Lower bounds from spin-reflection positivity for a C₁₁H₁₁ radical with one hexagon in the Pariser–Parr–Pople model

The molecule is C₁₁H₁₁, with the SMILES [CH2]C(=C)C1=CC(=C)C(=C)C=C1. Its 11 carbons, numbered in that order, have one π orbital each, and the 11 bonds are 1–2–3, 4–5–6–7, 8–9, 10–11, 2–4, 4–11, 6–8 and 8–10. The Hamiltonian is H = −t Σ hᵢⱼ + U Σ nᵢ↑nᵢ↓ + Σ Vᵢⱼ(nᵢ − 1)(nⱼ − 1), where hᵢⱼ = Σσ (c†ᵢσ cⱼσ + h.c.) hops along a bond. Here t = 2.4 eV and U = 11.26 eV. The geometry is idealized as flat, with bonds of 1.4 Å, regular rings, radial bonds from the rings and 120° angles in the chains; 1–2–4–5 is trans. The last sum has each pair of atoms once. At r Å apart, Vᵢⱼ is Ohno's form U/√(1 + (Ur/14.4)²) rounded to 0.01 eV, which at the shortest distances gives 7.59 eV at 1.40 Å, 5.25 eV at 2.425 Å and 4.68 eV at 2.80 Å.

E(M) is the lowest energy of this finite lattice model with 11 π electrons and Sᶻ = M, that is, with total spin at least M. We certify these energies and the spin gap.

Bounds are rounded outwards (lower ones down, upper ones up), unless marked ≈. Differences and percentages come from the printed numbers, and errors marked < are rounded up.

Atoms 1, 3, 4, 6, 9 and 10 form one sublattice, against five in the other, and we start from half the difference, M = 1/2. Exchange particles and holes for the down spins, with a sign on one sublattice. A state becomes a 462×462 matrix W, indexed by the occupations a of six up electrons and b of six down holes. H acts as L(W) = TW + WT + D∘W, where T is the spinless hopping, ∘ multiplies entries, and D(a, b) = ½Σᵢⱼ Vᵢⱼ(aᵢ − bᵢ)(aⱼ − bⱼ) with Vᵢᵢ = 11.26 eV. Moving one electron from atom 1 to 2 costs D = 11.26 − 7.59 = 3.67 eV. The matrix V has no eigenvalue below 1.64 eV, so the cross term −a·Vb is minus a Gram matrix.

Replacing a Hermitian W by |W| can't raise that term and changes no other, so some lowest state has W₀ ⪰ 0 (Lieb). If W ≻ 0 and L(W) ⪰ eW, then E(1/2) tr(W₀W) = tr(W₀L(W)) ≥ e tr(W₀W). This matrix form of Barta's bound needs only 462×462 factorizations for 213,444 amplitudes. The Hückel levels are ±5.502, ±4.292, ±2.905, ±2.400, ±0.684 and 0 eV. W = 1 has L(W) = 2T, so the lowest six give e ≈ 2×(−15.783) = −31.566 eV. The best determinant found gives −21.14453 eV and a converged Lanczos vector −22.51407 eV. Errors below are measured from the latter, as shares of the correlation energy between the two, 1.36954 eV.

The matrix exp(−βT) is a projected spin-density-wave state, and multiplying its entries by exp(−gD), a Jastrow factor, keeps it positive (β and g are in 1/eV). With tr W² = 1 and δ = 10⁻⁷ added to the diagonal, the largest e and the Rayleigh quotient bracket E(1/2) (a dash is below −100):

β | g = 0 | g = 0.02 | g = 0.05 | g = 0.07 | g = 0.1
0.3 | [−34, −20.4] | [−25.1, −20.1] | [−24.4, −19.6] | [−24.6, −19.1] | [−25.1, −18.2]
0.5 | [–, −21.3] | [−70, −21.63] | [−25.8, −21.71] | [−23.48, −21.59] | [−24.1, −21.1]
0.7 | [–, −21.2] | [–, −21.67] | [−38, −22.05] | [−25.4, −22.12] | [−24.2, −21.97]
1.5 | [–, −20.5] | [–, −21.2] | [−67, −21.91] | [−49, −22.16] | [−39, −22.26]
3 | [–, −20.3] | [–, −21.0] | [–, −21.78] | [–, −22.06] | [–, −22.21]
10 | [–, −20.2] | [–, −21.0] | [–, −21.74] | [–, −22.03] | [–, −22.19]

The best lower bound here, at β = 0.5 and g = 0.07, errs by 71%, and the best upper bound, at β = 1.5 and g = 0.1, by 19%. The latter state's own lower bound is worse than that of W = 1. Lanczos vectors grown from W = 1 needn't be positive, so δ is tuned for their lower bounds.

steps | least eigenvalue of W | δ | E(1/2) ≥ | error | E(1/2) ≤ | error
4 | −0.04 | 0.1 | −26.55 | 295% | −18.513 | 292%
8 | −0.01 | 0.1 | −23.93 | 103% | −22.033 | 35%
12 | −0.003 | 0.1 | −25.18 | 195% | −22.362 | 11%
16 | −0.002 | 0.03 | −25.01 | 182% | −22.472 | 3.1%
24 | −3×10⁻⁴ | 0.003 | −24.55 | 149% | −22.51355 | 0.038%
32 | −3×10⁻⁵ | 3×10⁻⁴ | −22.69 | 13% | −22.51404 | 0.0022%
48 | 10⁻⁷ | 10⁻⁵ | −22.5233 | 0.67% | −22.51407 | <0.0008%

After 111 Lanczos steps, W's eigenvalues begin 0.885, 0.319, 0.172, 0.138 and 0.134. With δ = 10⁻⁹ it proves −22.51408 ≤ E(1/2) ≤ −22.51407 eV, in 3.1 s. Other sectors go the same way.

M | size of W | free electrons | E(M) ≥ | E(M) ≤ | E(M) − E(M − 1)
1/2 | 462 | −31.566 | −22.5141 | −22.5140 | –
3/2 | 330 | −30.198 | −21.6129 | −21.6128 | [0.9011, 0.9013]
5/2 | 165 | −25.398 | −18.0504 | −18.0503 | [3.5624, 3.5626]
7/2 | 55 | −19.588 | −13.7687 | −13.7686 | [4.2816, 4.2818]
9/2 | 11 | −11.004 | −7.3608 | −7.3607 | [6.4078, 6.4080]
11/2 | 1 | 0.000 | 0.0000 | 0.0000 | [7.3607, 7.3608]

So the ground state is a doublet, and the lowest state of higher spin is 0.9011 to 0.9013 eV above it, against 1.368 eV for free electrons.